Ising model on the NbO net, with J₁, J₂, J₃ and h

The infinite NbO net consists of the integer points (x, y, z) with one or two odd coordinates, with metric R² = x² + y² + z². Each site has a spin σ = ±1, and H = Σ J σᵢσⱼ − Σ h σᵢ, counting each pair once, with couplings labelled by symmetry class.

class | R² | example | pairs per site
1 | 1 | (1,0,0) to (1,1,0) | 2
2 | 2 | (1,0,0) to (0,1,0) | 4
3 | 3 | (1,1,0) to (0,0,1) | 4

Bound the ground-state energy per site, E₀, for (J₁, J₂, J₃, h) = (−10, 5, 2, 31), (3, 1, 1, 24), (3, 1, 1, 19), (6, 3, 1, 1), (3, 2, 2, 1) and (4, −2, −2, 3).

With spatial averages M = ⟨σ⟩ and C = ⟨σᵢσⱼ⟩, the energy per site is E = 2J₁C₁ + 4J₂C₂ + 4J₃C₃ − hM. An inequality that holds in every state of a small cluster can be averaged over all the cluster's symmetry images. That makes it a linear constraint on these moments in any configuration, periodic or not. Below, a, b, c, … are the values on a cluster's sites, in order, and brackets give the classes of their pairs. Each step adds a constraint that the last optimum violates, and minimizes E again. The steps were picked from a wider search, with the final certificate known.

For (−10, 5, 2, 31), E = −31M − 20C₁ + 20C₂ + 8C₃. Term by term, E ≥ −79 at the moments (M, C₁, C₂, C₃) = (1, 1, −1, −1).
On the pair a (1,0,0), b (0,1,0) [in class 2], L₁ = ⟨(1−a)(1−b)⟩ = 1 − 2M + C₂ ≥ 0. It was −2 at the last optimum; now linear programming gives E ≥ −48 at (0, 1, −1, −1).
On the right triangle a (1,0,0), b (0,1,0), c (1,1,0) [ac, bc in class 1; ab in 2], ⟨(a+b−c)²⟩ = 3 − 4C₁ + 2C₂ ≥ 1, as the sum is odd, so L₂ = 1 − 2C₁ + C₂ ≥ 0. It was −2; now E ≥ −39 at (1, 1, 1, −1).
On (1,1,0), (0,0,1) [in class 3], L₃ = ⟨(1−a)(1−b)⟩ = 1 − 2M + C₃ ≥ 0. It was −2; now E ≥ −28 at (0, 0, −1, −1).
On (1,0,0), (0,1,0), (0,0,1) [all pairs in class 2], (a+b+c)² ≥ 1 gives L₄ = 1 + 3C₂ ≥ 0. It was −2; now E ≥ −79/3 at (1/3, 1/3, −1/3, −1/3).
The certificate is E + 79/3 = (15/2)L₁ + 10L₂ + 8L₃ + (5/6)L₄, in which no term is negative. From above, a search of periodic cells suggests σ = −1 only at (0,0,1), (0,1,1), with periods (2,0,0), (0,2,0), (0,0,2) (6-site cell). Per cell 4 of 12, 16 of 24 and 16 of 24 pairs are antiparallel, which matches the optimum, so E₀ = −79/3.
Relative to the ordering energy (a uniformly random configuration’s energy minus this one’s), 79/3, the gap went 200%, 82%, 48%, 6.3%, 0, and dropping one constraint reopens it to 38% (L₁), 51% (L₂), 48% (L₃) or 6.3% (L₄). For general couplings the multipliers are (h − 8J₃)/2 on L₁, −J₁ on L₂, 4J₃ on L₃ and (2J₁ + 8J₂ + 8J₃ − h)/6 on L₄. Varying h alone, the proof holds for 16 ≤ h ≤ 36. Below 16 the structure is beaten by σ = −1 only where x ≡ 0 mod 2 (6-site cell), with moments (0, 1/3, −1/3, −1). Above 36 it is beaten by σ = +1 everywhere, with moments (1, 1, 1, 1).

For (3, 1, 1, 24), E = −24M + 6C₁ + 4C₂ + 4C₃. With L₁ to L₄, E ≥ −22 at (1, −1, 1, 1).
On (1,0,0), (1,1,0) [in class 1], L₅ = ⟨(1−a)(1−b)⟩ = 1 − 2M + C₁ ≥ 0. It was −2; now E ≥ −38/3 at (1/3, −1/3, −1/3, −1/3).
On the rectangle a (0,1,0), b (1,1,0), c (0,0,1), d (1,0,1) [ab, cd in 1; ac, bd in 2; ad, bc in 3], ⟨(a+b+c+d−1)²⟩ = 5 − 8M + 4C₁ + 4C₂ + 4C₃ ≥ 1, so L₆ = 1 − 2M + C₁ + C₂ + C₃ ≥ 0. It was −2/3; now E ≥ −12 at (1/2, 0, 0, 0).
On a (1,0,0), b (0,1,0), c (1,1,0), d (0,0,1), e (1,0,1) [ac, ae, bc, de in 1; ab, ad, bd, ce in 2; be, cd in 3], ⟨(a+b+c+d+e−2)²⟩ = 9 − 20M + 8C₁ + 8C₂ + 4C₃ ≥ 1, so L₇ = 2 − 5M + 2C₁ + 2C₂ + C₃ ≥ 0. It was −1/2; now E ≥ −58/5 at (3/5, 1/5, 1/5, 1/5).
On the octahedron a (1,0,0), b (0,1,0), c (1,1,0), d (0,0,1), e (1,0,1), f (0,1,1) [ac, ae, bc, bf, de, df in 1; ab, ad, bd, ce, cf, ef in 2; af, be, cd in 3], ⟨(a+b+c+d+e+f−3)²⟩ = 15 − 36M + 12C₁ + 12C₂ + 6C₃ ≥ 1, so L₈ = 7 − 18M + 6C₁ + 6C₂ + 3C₃ ≥ 0. It was −4/5; now E ≥ −34/3 at (2/3, 1/3, 1/3, 1/3).
The certificate is E + 34/3 = 2L₁ + 3L₃ + 4L₅ + (1/3)L₈. Take σ = −1 only at (1,0,0), with periods (2,0,0), (0,2,0), (0,0,2) (6-site cell). Per cell 4 of 12, 8 of 24 and 8 of 24 pairs are antiparallel, which matches the optimum, so E₀ = −34/3.
Relative to the ordering energy, 34/3, the gap went 94%, 12%, 5.9%, 2.4%, 0, and dropping one constraint reopens it to 5.9% (L₁), 35% (L₃), 24% (L₅) or 2.4% (L₈). The simpler choice of σ = +1 everywhere has moments (1, 1, 1, 1), so the certificate's nonzero term is L₈ = 4, and it lies (1/3)·4 = 4/3 above the lower bound.

For (3, 1, 1, 19), E = −19M + 6C₁ + 4C₂ + 4C₃. With L₁ to L₈, E ≥ −25/3 at (1/3, −1/3, 1/3, −1/3).
The certificate is E + 25/3 = (7/4)L₃ + 2L₅ + (1/2)L₆ + (7/12)L₈. Take σ = −1 only at (1,0,0), (0,1,0), with periods (2,0,0), (0,2,0), (0,0,2) (6-site cell). Per cell 8 of 12, 8 of 24 and 16 of 24 pairs are antiparallel, which matches the optimum, so E₀ = −25/3.
Relative to the ordering energy, 25/3, dropping one constraint reopens the gap to 31% (L₃), 16% (L₅) or 3.2% (L₈). Dropping just L₆ costs nothing. As C₂ = 1/3 − (1/2)L₃ − L₅ + (1/6)L₈, any configuration within ε of E₀ has 1/3 − (1/2)ε ≤ C₂ ≤ 1/3 + (2/7)ε.

For (6, 3, 1, 1), E = −M + 12C₁ + 12C₂ + 4C₃. With L₁ to L₈, E ≥ −58/3 at (−2/3, −1, −1/3, −1).
On the sites of L₂, (a+b+c)² ≥ 1 gives L₉ = 1 + 2C₁ + C₂ ≥ 0. It was −4/3; now E ≥ −35/3 at (−1/3, −1/3, −1/3, −1).
On (1,0,0), (1,1,0), (0,0,1) [ab in 1; ac in 2; bc in 3], (a+b+c)² ≥ 1 gives L₁₀ = 1 + C₁ + C₂ + C₃ ≥ 0. It was −2/3; now E ≥ −28/3 at (0, −1/3, −1/3, −1/3).
On the sites of L₇, ⟨(a+b+c+d+e)²⟩ = 5 + 8C₁ + 8C₂ + 4C₃ ≥ 1, so L₁₁ = 1 + 2C₁ + 2C₂ + C₃ ≥ 0. It was −2/3; now E ≥ −103/15 at (1/5, −1/3, −1/3, 1/3).
On the sites of L₈, ⟨(a+b+c+d+e+f−1)²⟩ = 7 − 12M + 12C₁ + 12C₂ + 6C₃ ≥ 1, so L₁₂ = 1 − 2M + 2C₁ + 2C₂ + C₃ ≥ 0. It was −2/5; now E ≥ −20/3 at (0, −1/3, −1/3, 1/3).
The certificate is E + 20/3 = (2/3)L₄ + 2L₉ + (7/2)L₁₁ + (1/2)L₁₂. Take σ = −1 only at (1,0,0), (0,1,0), (0,1,1), with periods (2,0,0), (0,2,0), (0,0,2) (6-site cell). Per cell 8 of 12, 16 of 24 and 8 of 24 pairs are antiparallel, which matches the optimum, so E₀ = −20/3.
Relative to the ordering energy, 20/3, the gap went 190%, 75%, 40%, 3.0%, 0, and dropping one constraint reopens it to 20% (L₄), 20% (L₉), 35% (L₁₁) or 3.0% (L₁₂). For general couplings the multipliers are (4J₂ − J₁ − 4J₃)/3 on L₄, J₁ − 4J₃ on L₉, (8J₃ − h)/2 on L₁₁ and h/2 on L₁₂. Varying h alone, the proof holds for 0 ≤ h ≤ 8. Above 8 the structure is beaten by σ = −1 only where x + y ≡ 0 mod 2 (3-site cell), with moments (1/3, −1/3, −1/3, 1).

For (3, 2, 2, 1), E = −M + 6C₁ + 8C₂ + 8C₃. With L₁ to L₁₂, E ≥ −26/3 at (0, 1/3, −1/3, −1).
The certificate is E + 26/3 = (2/3)L₄ + (5/2)L₁₁ + (1/2)L₁₂ + 5(1 + C₃). Take σ = −1 only where x ≡ 0 mod 2 (6-site cell). Per cell 4 of 12, 16 of 24 and 24 of 24 pairs are antiparallel, which matches the optimum, so E₀ = −26/3.
For general couplings the multipliers are (4J₂ − 2J₁)/3 on L₄, (2J₁ − h)/2 on L₁₁, h/2 on L₁₂ and 4J₃ − J₁ on (1 + C₃). Varying h alone, the proof holds for 0 ≤ h ≤ 6.

For (4, −2, −2, 3), E = −3M + 8C₁ − 8C₂ − 8C₃. With L₁ to L₁₂, E ≥ −24 at (0, −1, 1, 1).
On the sites of L₁₀, (a+b−c)² ≥ 1 gives L₁₃ = 1 + C₁ − C₂ − C₃ ≥ 0. It was −2; now E ≥ −11 at (1, 1, 1, 1).
The certificate is E + 11 = (3/2)L₅ + (13/2)L₁₃ + (3/2)(1 − C₂) + (3/2)(1 − C₃). Take σ = +1 everywhere. Per cell 0 of 6, 0 of 12 and 0 of 12 pairs are antiparallel, which matches the optimum, so E₀ = −11.
Relative to the ordering energy, 11, the gap went 118%, 0, and dropping one constraint reopens it to 118% (L₁₃). Dropping just L₅ costs nothing. As M = 1 − (1/2)L₅ + (1/2)L₁₃ − (1/2)(1 − C₂) − (1/2)(1 − C₃), and M ≤ 1 always, any configuration within ε of E₀ has 1 − (1/3)ε ≤ M ≤ 1.

The searches whose results were kept took 0.7 s.